One electron on the bare nuclei of C₃H₈O (SMILES CC(C)O)

The 12 nuclei of C₃H₈O are fixed by this idealized Z-matrix, in bohr and degrees:
C1
C2 C1 2.85
C3 C2 2.85 C1 112
O4 C2 2.7 C1 108 C3 120
H5 C1 2.05 C2 110 C3 180
H6 C1 2.05 C2 111 C3 −60
H7 C1 2.05 C2 111 C3 60
H8 C2 2.05 C1 110 H5 60
H9 C3 2.05 C2 110 C1 180
H10 C3 2.05 C2 111 C1 −60
H11 C3 2.05 C2 111 C1 60
H12 O4 1.85 C2 108 C1 180
One nonrelativistic electron in ℝ³ has H = −½Δ − Σ Zᵢ/rᵢ in atomic units. We enclose the deepest levels of this ion, C₃H₈O³³⁺.

Bounds are rounded outwards (lower ones down, upper ones up). Percentages come from the printed numbers.

Near a nucleus Z, the other 11 attract by Φ + U₁ + U₂ + …, where the multipole Uₗ has the angular mean square (Mₗrˡ)²/(2l+1), so M₁ is the field. Its 1s level should be near e = −Z²/2 − Φ. Distances are shown rounded, but all sums use them unrounded.
C1: Φ = 6/2.85 + 6/4.73 + 8/4.49 + 3×1/2.05 + 1/4.04 + 1/6.50 + 2×1/5.22 + 1/6.10 ≈ 7.568, so e ≈ −25.568. The fields, 0.74 from C2, 0.40 from O4, 0.27 from C3, 0.24 from H5 and 7 more, combine to M₁ = 1.20; M₂ = 0.250 and M₃ = 0.199.
C2: Φ = 2×6/2.85 + 8/2.7 + 2×1/4.04 + 4×1/4.06 + 1/2.05 + 1/3.71 ≈ 9.410, so e ≈ −27.410. The fields, 1.1 from O4, 0.74 from C1, 0.74 from C3, 0.24 from H8 and 7 more, combine to M₁ = 0.779; M₂ = 0.251 and M₃ = 0.301.
C3: Φ = 6/4.73 + 6/2.85 + 8/4.52 + 1/6.50 + 2×1/5.22 + 1/3.99 + 3×1/2.05 + 1/4.79 ≈ 7.605, so e ≈ −25.605. The fields, 0.74 from C2, 0.39 from O4, 0.27 from C1, 0.24 from H9 and 7 more, combine to M₁ = 1.20; M₂ = 0.248 and M₃ = 0.198.
O4: Φ = 6/4.49 + 6/2.7 + 6/4.52 + 1/4.96 + 1/4.99 + 1/6.29 + 1/3.91 + 1/5.001 + 1/6.31 + 1/5.01 + 1/1.85 ≈ 6.801, so e ≈ −38.801. The fields, 0.82 from C2, 0.30 from C1, 0.29 from C3, 0.29 from H12 and 7 more, combine to M₁ = 1.42; M₂ = 0.373 and M₃ = 0.165.

Cutting space into disjoint balls and their exterior, with Neumann conditions, lowers every level. For a nucleus alone in a ball of radius d, the slopes of hydrogen's regular s and p solutions at Zd give floors, in units of Z²: O (d = 1) has its first two levels above −0.501×64 and −0.159×64; C (d = 0.9) has its first two levels above −0.504×36 and −0.183×36; H (d = 0.6) has no level under −2.557. In C2's ball the others attract by at most Σ Z/(distance − 0.9) ≈ 2×6/1.95 + 8/1.8 + 2×1/3.14 + 4×1/3.16 + 1/1.15 + 1/2.81, which rounds up to 13.8. The exterior's potential is harmonic, so it is lowest on some ball's surface. For each ball, here are that attraction, the floors under its first two levels, and the floor under the potential on its surface.
ball | others | first | second | surface
C1, C3 | 10.7 | −28.9 | −17.3 | −17.4
C2 | 13.8 | −32.0 | −20.4 | −20.5
O4 | 9.9 | −42.0 | −20.1 | −17.9
H12 (the worst H) | 12.3 | −14.9 | – | −14.0
So at most 4 levels lie under ρ = −20.5, set by C2's surface, and the ground energy is at least −42, against −578 for the united atom.

With that count, Temple's lower bound lies about σ²/(−20.5 − e) under the energy of a trial function with variance σ². A plain 1s has σ² ≈ M₁²/Z² + 9M₂²/2Z⁴ + 45M₃²/Z⁶. The factor 1 + Σ Uₗ(1/(lZ²) + r/((l+1)Z)), over l ≤ L, cancels those multipoles and gains about 9M₁²/4Z⁴ + 15M₂²/2Z⁶ + 525M₃²/8Z⁸.
C1: σ² ≈ 1.20²/36 + 0.250²/288 + 0.199²/1037 ≈ 0.040, and with every remainder bounded it is at most 0.041, costing 0.041/5.07 = 0.0081. Polarizing gains 0.0025 + 1.0×10⁻⁵ + 1.5×10⁻⁶, and leaves σ² ≤ 0.00050, 0.00013, 7.2×10⁻⁵ for L = 1, 2, 3.
C2: σ² ≈ 0.779²/36 + 0.251²/288 + 0.301²/1037 ≈ 0.017, and with every remainder bounded it is at most 0.018, costing 0.018/6.91 = 0.0026. Polarizing gains 0.0011 + 1.0×10⁻⁵ + 3.5×10⁻⁶, and leaves σ² ≤ 0.00033, 0.00013, 2.0×10⁻⁵ for L = 1, 2, 3.
C3: σ² ≈ 1.20²/36 + 0.248²/288 + 0.198²/1037 ≈ 0.040, and with every remainder bounded it is at most 0.041, costing 0.041/5.11 = 0.0080. Polarizing gains 0.0025 + 9.9×10⁻⁶ + 1.5×10⁻⁶, and leaves σ² ≤ 0.00049, 0.00013, 7.3×10⁻⁵ for L = 1, 2, 3.
O4: σ² ≈ 1.42²/64 + 0.373²/910 + 0.165²/5825 ≈ 0.032, and with every remainder bounded it is at most 0.032, costing 0.032/18.3 = 0.0017. Polarizing gains 0.0011 + 4.0×10⁻⁶ + 1.1×10⁻⁷, and leaves σ² ≤ 0.00021, 1.7×10⁻⁵, 1.1×10⁻⁵ for L = 1, 2, 3.

Lehmann's method treats the 4 functions together: if (H−λ)(H−ρ) is negative on the span of m of them, m levels lie between λ and ρ. Terms between sites are bounded by Cauchy–Schwarz. This and Ritz's upper bounds take 0.5 s of interval arithmetic. The table has each level's enclosure without polarization, its widths before rounding as L grows, and the best enclosure.
level | near | L=0 | widths at L=1, 2, 3 | best | width/Φ
1 | O4 | [−38.8033, −38.8014] | 1×10⁻⁵, 8×10⁻⁷, 5×10⁻⁷ | [−38.8026013, −38.8026007] | 9×10⁻⁶%
2 | C2 | [−27.4125, −27.4098] | 5×10⁻⁵, 2×10⁻⁵, 3×10⁻⁶ | [−27.410966, −27.410962] | 4×10⁻⁵%
3 | C3 | [−25.6134, −25.6053] | 9×10⁻⁵, 2×10⁻⁵, 1×10⁻⁵ | [−25.60788, −25.60786] | 0.0003%
4 | C1 | [−25.5764, −25.5683] | 0.0001, 2×10⁻⁵, 1×10⁻⁵ | [−25.57090, −25.57088] | 0.0003%

The C levels spread over at least 1.84, from C2 up to C1. To more digits C3's e is in [−25.6053442, −25.6053441], so level 3 lies between 0.00251 and 0.00254 below it. The balls' −42 was 8.2% too low.